A two-dimensional donor with Rashba and Dresselhaus couplings, in an in-plane Zeeman field

In effective atomic units, H = ½p² + 2σ_xp_y − σ_yp_x − ½σ_x − 1/r, with Pauli matrices σ. The Rashba and Dresselhaus constants are 1.5 and 0.5, with x along [110]. Enclose E, the lowest level with even parity under x → −x combined with σ_x, in the 2D continuum.

Bounds are rounded outwards (lower ones down, upper ones up). Gaps and percentages come from the printed numbers.

Without the attraction, H₀ has the lowest band ½p² − √((2p_y − 0.5)² + p_x²). At its minimum the spin lies along the field, and the energy is E₀ = −2²/2 − 0.5 = −2.5. Below, a label (m, spin) stands for its normalized projection on the mirror sector, so that m = 0 with ↑ has the spinor (|↑⟩ + |↓⟩)/√2.

Absorbing the coupling into a matrix gauge field costs at most (1 + 4)/2, so the diamagnetic inequality gives E ≥ −2 − 2.5 − 0.5 = −5. Giving 0.245p² to the attraction puts its lowest level in this sector, n = 1/2, at −2/0.49. Then the band of H₀ − 0.245p² starts at −2²/1.02 − 0.5 = −451/102. Together, E ≥ −8.504. From above, the trial function e^(−λr) with n, m, spin = 1/2, 0, ↑ has ⟨H⟩ = 0.5λ² − 2λ − 0.5, and λ = 2 gives E ≤ −2.5.

To prove E ≥ ε, show that H − ε has no negative eigenvalue. For a share t of the kinetic energy, write H − ε = [t(p² + λ²)/2 − 1/r] + W. The bracket is diagonal in the Sturmians, which are Coulomb functions with the common exponent λ and ⟨1/r⟩ = 1. Its entries are tλn − 1, with n = radial nodes + |m| + ½, so only the first few are negative. If W ≥ 0, then W ≥ WP(PWP)⁻¹PW for any projector P (Aronszajn), and with P on a few Sturmians that leaves a finite matrix. For one function φ, with w = ⟨s, Wφ⟩ on each Sturmian s, the determinant changes sign, so that one negative eigenvalue is lifted, if ⟨φ, Wφ⟩ + Σw²/(tλn − 1) < 0. Sturmians left out of a table have w = 0.

Take t = 0.4, λ = 3 and ε = −5.8. Then the band of H₀ − 0.2p² starts at −2²/1.2 − 0.5 = −23/6. That is at least ε + tλ²/2 = −4, so W ≥ 0. For the single Sturmian φ with n, m, spin = 1/2, 0, ↑,
  Wφ = [0.9/r + 1.3 + 2σ_xp_y − σ_yp_x − ½σ_x]φ.
The table has each operator's element between s and φ at λ = 1. By scaling, w is their sum with the weights 1.3/3 ≈ 0.43333, 2, −1 and −0.5/3 ≈ −0.16667, plus 0.9 for s = φ.
s (n, m, spin) | overlap | σ_xp_y | σ_yp_x | σ_x | w | tλn − 1 | w²/(tλn − 1)
1/2, 0, ↑ | 1/2 | 0 | 0 | 1/2 | 1.033 | −0.4 | −2.668
3/2, 0, ↑ | −1/2 | 0 | 0 | −1/2 | −0.1333 | 0.8 | 0.02221
3/2, 1, ↑ | 0 | √2/4 | √2/4 | 0 | 0.3536 | 0.8 | 0.1563
3/2, 1, ↓ | 0 | √2/4 | −√2/4 | 0 | 1.061 | 0.8 | 1.407
The last column and ⟨φ, Wφ⟩ = 1.033 add up to −0.049 < 0. That lifts the bracket's only negative entry, so E ≥ −5.8.

A mixture φ = Σ c·s does better, at t = 0.32, λ = 3 and ε = −4.94. Then the band of H₀ − 0.16p² starts at −2²/1.36 − 0.5 = −117/34. That covers ε + tλ²/2 = −3.5. With ⟨X⟩ for ⟨s, Xφ⟩ at λ = 3,
  w = ⟨s, Wφ⟩ = 2.04·n·c + 0.44⟨1⟩ + 2⟨σ_xp_y⟩ − ⟨σ_yp_x⟩ − 0.5⟨σ_x⟩.
s (n, m, spin) | c | ⟨1⟩ | ⟨σ_xp_y⟩ | ⟨σ_yp_x⟩ | ⟨σ_x⟩ | w | tλn − 1 | w²/(tλn − 1)
1/2, 0, ↑ | 15 | 2.5000 | −1.7678 | 1.0607 | 2.5000 | 10.554 | −0.52 | −214.21
3/2, 0, ↑ | 0 | −2.5000 | 0 | 0 | −2.5000 | 0.15000 | 0.44 | 0.0511
3/2, 1, ↑ | −1 | −0.50000 | 5.3033 | 5.3033 | −2.0000 | 3.0233 | 0.44 | 20.774
3/2, 1, ↓ | −4 | −2.0000 | 5.3033 | −5.3033 | −0.50000 | 3.0399 | 0.44 | 21.002
5/2, 0, ↑ | 0 | 0 | 1.76777 | −1.06066 | 0 | 4.5962 | 1.4 | 15.089
5/2, 1, ↑ | 0 | 0.28868 | 0 | 0 | 1.1547 | −0.45033 | 1.4 | 0.145
5/2, 1, ↓ | 0 | 1.1547 | 0 | 0 | 0.28868 | 0.36373 | 1.4 | 0.0945
5/2, 2, ↑ | 0 | 0 | −3.4641 | −3.4641 | 0 | −3.4641 | 1.4 | 8.5714
5/2, 2, ↓ | 0 | 0 | −0.86603 | 0.86603 | 0 | −2.5981 | 1.4 | 4.8215
Here Σ cw = 143.1 and the last column sums to −143.7. Their total is negative, so E ≥ −4.94.

Now P takes all Sturmians with n ≤ N. The upper bound is Rayleigh–Ritz's in the same shells, with its own λ, and both are checked in interval arithmetic.
N | functions | λ | t | lower | upper | gap/binding | seconds, given λ
1/2 | 1 | 3 | 0.4 | −5.8 | −2.5 | 1.5 | 0.009
3/2 | 4 | 3 | 0.32 | −4.90 | −4.33 | 0.26 | 0.009
5/2 | 9 | 3 | 0.3 | −4.724 | −4.603 | 0.056 | 0.009
9/2 | 25 | 3 | 0.296 | −4.6789 | −4.6747 | 0.0019 | 0.01
13/2 | 49 | 3 | 0.296 | −4.677399 | −4.677271 | 5.9e-5 | 0.02
19/2 | 100 | 3 | 0.29 | −4.67735566 | −4.67735499 | 3.1e-7 | 0.02
The binding energy obeys 2.17735499 ≤ E₀ − E ≤ 2.17735566, and relative gaps use its lower end. The earlier lower bounds fall short of the best upper one by 15% (diamagnetic inequality), 176% (shared kinetic energy), 52% (one-function projection) and 12% (mixture).

Perturbation theory from −2 adds −0.5 at first order, and −2.5 (|m| = 1) at second order. Its total, −5.000, is below the best lower bound by 15% of the binding energy.

Keeping only the lowest angular momenta, at N = 13/2 and the same λ, with t searched afresh:
max abs(m) | its weight in ψ at N = 19/2 (uncertified) | lower | upper
0 | 0.6379 | −5.64 | −2.4
1 | 0.3091 | −4.84 | −4.45
2 | 0.0440 | −4.705 | −4.639
3 | 0.0077 | −4.6810 | −4.6721
4 | 0.0010 | −4.67789 | −4.67645

The best Ritz function's moments (uncertified), with the first trial's in brackets, are ⟨1/r⟩ ≈ 4.23 (4.00), ⟨r⟩ ≈ 0.465 (0.500), ⟨σ_xp_y⟩ ≈ −1.89 (0), ⟨σ_yp_x⟩ ≈ 0.383 (0) and ⟨σ_x⟩ ≈ 0.955 (1.00).

Other levels, bounded the same way:
sector | level | lower | upper | level − E ≥ | ≤
odd mirror parity | 1 | −3.7485 | −3.7484 | 0.9288 | 0.9290

Varying the Zeeman field:
Zeeman field | E₀ | binding at least | at most
0 | −2 | 2.2044 | 2.2045
0.25 | −2.25 | 2.1895 | 2.1896
0.5 | −2.5 | 2.1773 | 2.1774
1 | −3 | 2.1579 | 2.1581
2 | −4 | 2.1311 | 2.1312